Grand potential of free fermions on a three-dimensional net with coordination 5, 6 and 7 at T = 1

The infinite net has sites A, B and C in each cell (r₁,r₂,r₃). The bonds are A–A(0,1,0), A–B, A–B(0,−1,−1), A–C, A–C(0,−1,−1), B–B(0,0,1), B–C(−1,0,0), C–C(0,1,0), C–C(0,0,1) and their translates, where a bare letter means cell 0. Spinless fermions hop with the one-particle matrix h, whose elements are −1 on every bond, with site energies −1 on A, B and 1 on C measured from the chemical potential. With Boltzmann's constant 1, bound W = −1/6 − T ln 2 − Ω, where Ω is the grand potential per site.

Bounds are rounded outwards (lower ones down, upper ones up), and the gaps between them come from the printed numbers. The factor by which the site weights grow is rounded up to a multiple of 1/2.

Over h's eigenvalues ε, Ω = ⟨ε⟩/2 − T⟨ln 2cosh(ε/2T)⟩. So W is the mean of g(x) = ln cosh((1/2)√x) over the spectrum of x = h². As a sum of T ln(1 + x/ν²) over Matsubara frequencies ν, g has derivatives of alternating sign. The absolute entries of h map the site weights (4, 3, 5) to (28, 22, 36), at most 15/2 times as much, so x ≤ 225/4.

Summing the squares in a row of hᵏ gives the diagonal of h²ᵏ.
At A, h²: 7×1² = 7; h⁴: 7² + 2×3² + 10×2² + 12×1² = 119; h⁶: 2×19² + 2×18² + 3×15² + 2×9² + 4×6² + 4×5² + 8×4² + 10×3² + 16×2² + 20×1² = 2753.
At B, h²: 6×1² = 6; h⁴: 6² + 9×2² + 14×1² = 86; h⁶: 2×15² + 4×14² + 6×6² + 4×5² + 2×4² + 14×3² + 17×2² + 20×1² = 1796.
At C, h²: 8×1² = 8; h⁴: 8² + 4×3² + 11×2² + 12×1² = 156; h⁶: 4×22² + 2×19² + 16² + 14² + 2×7² + 10×6² + 6×5² + 4×4² + 14×3² + 11×2² + 22×1² = 3974.

For k = 0, 1, …, the moments mₖ = ⟨xᵏ⟩ begin 1, 7, 361/3, 2841, 234137/3, 2332337, 220426507/3, 7200977413/3. The means of (225/4 − x)xᵏ begin 197/4, 3281/12, 15711/4, 981127/12, 8230927/4, 692621447/12.

A Gauss, Radau or Lobatto rule replaces the spectrum by a few weighted nodes with the same moments up to order K, fixing none, one or both ends of x's range as nodes. The others are the roots of a polynomial that is orthogonal under the weight which vanishes at those ends. The rule integrates a Hermite interpolant of g, whose remainder has one sign, so rules with a node at 0 give lower bounds and the others upper bounds.
K = 1: Lobatto gives (197/225) g(0) + (28/225) g(225/4), so W ≥ 0.380.
   Gauss gives g(7), so W ≤ 0.699.
K = 2: Radau gives (214/361) g(0) + (147/361) g(361/21), so W ≥ 0.568.
   Radau gives 0.97143 g(3281/591) + 0.028569 g(225/4) ≈ 0.5591 + 0.0873, so W ≤ 0.647.
K = 3: Lobatto gives 0.5372 g(0) + 0.454414 g(14.3654) + 0.008394 g(225/4) ≈ 0 + 0.55633 + 0.02566, so W ≥ 0.581.
   Gauss, from the roots of 321x² − 8994x + 24331, gives 0.8193 g(3.034) + 0.1807 g(24.98) ≈ 0.278 + 0.328, so W ≤ 0.606.
K = 4: Radau, from the roots of 24331x² − 920037x + 5940964, gives 0.4088 g(0) + 0.4919 g(8.263) + 0.09934 g(29.55) ≈ 0 + 0.3930 + 0.2016, so W ≥ 0.5946.
   Radau, from the roots of x² − 24.8793x + 58.3687, gives 0.78137 g(2.6225) + 0.21614 g(22.257) + 0.002494 g(225/4) ≈ 0.23224 + 0.36195 + 0.00763, so W ≤ 0.6019.
K = 5: Lobatto, from the roots of x² − 34.8587x + 201.727, gives 0.3818 g(0) + 0.49704 g(7.3271) + 0.12046 g(27.532) + 0.0007393 g(225/4) ≈ 0 + 0.36030 + 0.23317 + 0.00226, so W ≥ 0.5957.
   Gauss, from the roots of 3642803x³ − 173792733x² + 1899437060x − 2732203872, gives 0.65594 g(1.6907) + 0.281372 g(13.7466) + 0.06269 g(32.27) ≈ 0.12984 + 0.33340 + 0.13482, so W ≤ 0.5981.

Gaps are relative to the last row's midpoint, W ≈ 0.597, and some odd K are skipped.
K | W ≥ | W ≤ | gap/W
6 | 0.59691 | 0.59770 | 0.13%
7 | 0.59703 | 0.59731 | 0.047%
8 | 0.597176 | 0.597269 | 0.016%
10 | 0.597205 | 0.597218 | 0.0022%
12 | 0.5972093 | 0.5972109 | 0.00027%
13 | 0.59720958 | 0.59721012 | 9.0×10⁻⁵%
These rules and 14 exact moments took 0.4 s. The high-temperature series begins with about 0.87500 − 0.62674 + 0.98646 − 2.0566 ≈ −0.8219, with growing terms from the second on. At K = 8, knowing only x ≤ 225/2 gives W ≤ 0.597289, and having no ceiling W ≤ 0.597310, which multiply the gap by 1.2 and 1.4.

Now reverse the hopping's sign on the A–C(0,−1,−1) bonds.
At A, h²: 7×1² = 7; h⁴: 7² + 8×2² + 14×1² = 95; h⁶: 2×16² + 15² + 2×13² + 2×11² + 2×6² + 2×4² + 12×3² + 16×2² + 24×1² = 1617.
At B, h²: 6×1² = 6; h⁴: 6² + 8×2² + 14×1² = 82; h⁶: 4×14² + 2×13² + 2×6² + 2×5² + 14×3² + 18×2² + 22×1² = 1464.
At C, h²: 8×1² = 8; h⁴: 8² + 10×2² + 16×1² = 120; h⁶: 2×18² + 3×16² + 14² + 2×11² + 2×6² + 2×5² + 2×4² + 18×3² + 14×2² + 24×1² = 2250.
The moments become 1, 7, 99, 1777, 108409/3, 2377411/3, …, first differing at m₂. With the same K for both models, it takes K = 3 to prove that this lowers Ω, by W ≥ 0.6066 against the old bound to more digits, W ≤ 0.6055.